A sum of squares for a multi-spin Ising model in a transverse field on an infinite sawtooth chain

Each site has a spin ½ with Pauli matrices X, Y, Z, and a string is a product of these. H is the sum of h over all shifts of the site numbers by multiples of 2. Enclose the ground-state energy per cell, e₀, for
  (a) h = −Z₁Z₂Z₃ − 3X₁ − 3X₂
  (b) h = Z₁Z₂Z₃ − 2X₁ − X₂

Bounds are rounded outwards (lower ones down, upper ones up). Unless stated otherwise, percentages come from the rounded numbers as printed.

(a) Giving each term its own lowest eigenvalue, e₀ ≥ −7. The aim is to write the energy as a constant plus squares A†A, whose means cannot be negative. H is unchanged by shifts. Average the ground state over them, and write ≃ between operators that then have equal means. In A†A, two strings with real coefficients leave a cross term only if they commute, and a relative factor i reverses that. Take
  A₁ = 8Z₃Z₄Z₅ − X₄ − 8iY₃Z₄Z₅ − Z₁Z₂Z₄Z₅
    A₁†A₁ = 130 − 128X₃ − 16Z₁Z₂Z₃ + 16Y₃Y₄Z₅ ≃ 130 − 128X₁ − 16Z₁Z₂Z₃ + 16Y₁Y₂Z₃
  A₂ = 8 − 2Z₁Z₂Z₃ − 8X₂ + iY₁Z₂Z₃
    A₂†A₂ = 133 − 32Z₁Z₂Z₃ − 128X₂ − 4X₁ − 16Y₁Y₂Z₃
Let W = A₁†A₁ + A₂†A₂, and compare it with the energy term by term:
operator | coefficient in W | in 48h
Z₁Z₂Z₃ | −16 − 32 = −48 | −48
X₁ | −128 − 4 = −132 | −144
X₂ | −128 | −144
Y₁Y₂Z₃ | 16 − 16 = 0 | 0
1 | 130 + 133 = 263 | 0
So 48h ≃ W − 263 − 12X₁ − 16X₂. As ⟨W⟩ ≥ 0 and no string's mean exceeds 1 in size, e₀ ≥ (−263 − 12 − 16)/48 = −97/16 = −6.0625.

For an upper bound, take the state with X₁ = X₂ = 1, repeated every two sites. Only products of the fixed strings have nonzero means, so ⟨Z₁Z₂Z₃⟩ = 0. This gives ⟨h⟩ = −3 − 3 = −6.

Hence −6.0625 ≤ e₀ ≤ −6, a gap of 1.0% of the trial energy's depth below the spectrum's mean (at 0). A ring of 12 sites gives −6.056 (uncertified). Of the unrounded lower bound's slack in that ring, in shares rounded to add up, the squares in turn hold 11%, 15%, and the leftover terms 74%.

(b) Term by term, e₀ ≥ −4. Average as before. Take
  A₁ = 3 + 2Z₁Z₂Z₃ − 3X₂ − iY₁Z₂Z₃
    A₁†A₁ = 23 + 12Z₁Z₂Z₃ − 18X₂ − 4X₁ + 6Y₁Y₂Z₃
  A₂ = 5 − 5X₃ + iZ₁Z₂Y₃ + iZ₃Y₄Z₅
    A₂†A₂ = 52 − 50X₃ + 10Z₁Z₂Z₃ − 10Y₃Y₄Z₅ ≃ 52 − 50X₁ + 10Z₁Z₂Z₃ − 10Y₁Y₂Z₃
Let W = 5A₁†A₁ + 3A₂†A₂:
operator | in W | in 90h
Z₁Z₂Z₃ | 5·12 + 3·10 = 90 | 90
X₁ | 5·(−4) + 3·(−50) = −170 | −180
X₂ | 5·(−18) = −90 | −90
Y₁Y₂Z₃ | 5·6 + 3·(−10) = 0 | 0
1 | 5·23 + 3·52 = 271 | 0
So 90h ≃ W − 271 − 10X₁. Thus e₀ ≥ (−271 − 10)/90 = −281/90 ≥ −3.1223.

For an upper bound, start from the state with X₁ = X₂ = 1, repeated every two sites. With c = cos θ and s = sin θ, U = exp(iθG/2) has U†PU = cP + i·sPG if P anticommutes with G. Apply U, with all its repeats, for
  G = Z₁Y₂Z₃, c₁ = 40/41, s₁ = −9/41
Only products of the fixed strings have nonzero means in the starting state, so ⟨Z₁Z₂Z₃⟩ = s₁ = −9/41, ⟨X₁⟩ = c₁² = 1600/1681, ⟨X₂⟩ = c₁ = 40/41. This gives ⟨h⟩ = −9/41 − 2·(1600/1681) − 40/41 = −5209/1681 ≤ −3.0987.

Hence −3.1223 ≤ e₀ ≤ −3.0987, a gap of 0.76% of the trial energy's depth below the spectrum's mean (at 0). A ring of 12 sites gives −3.100. The squares hold 72%, 8%, and the leftover terms 20%.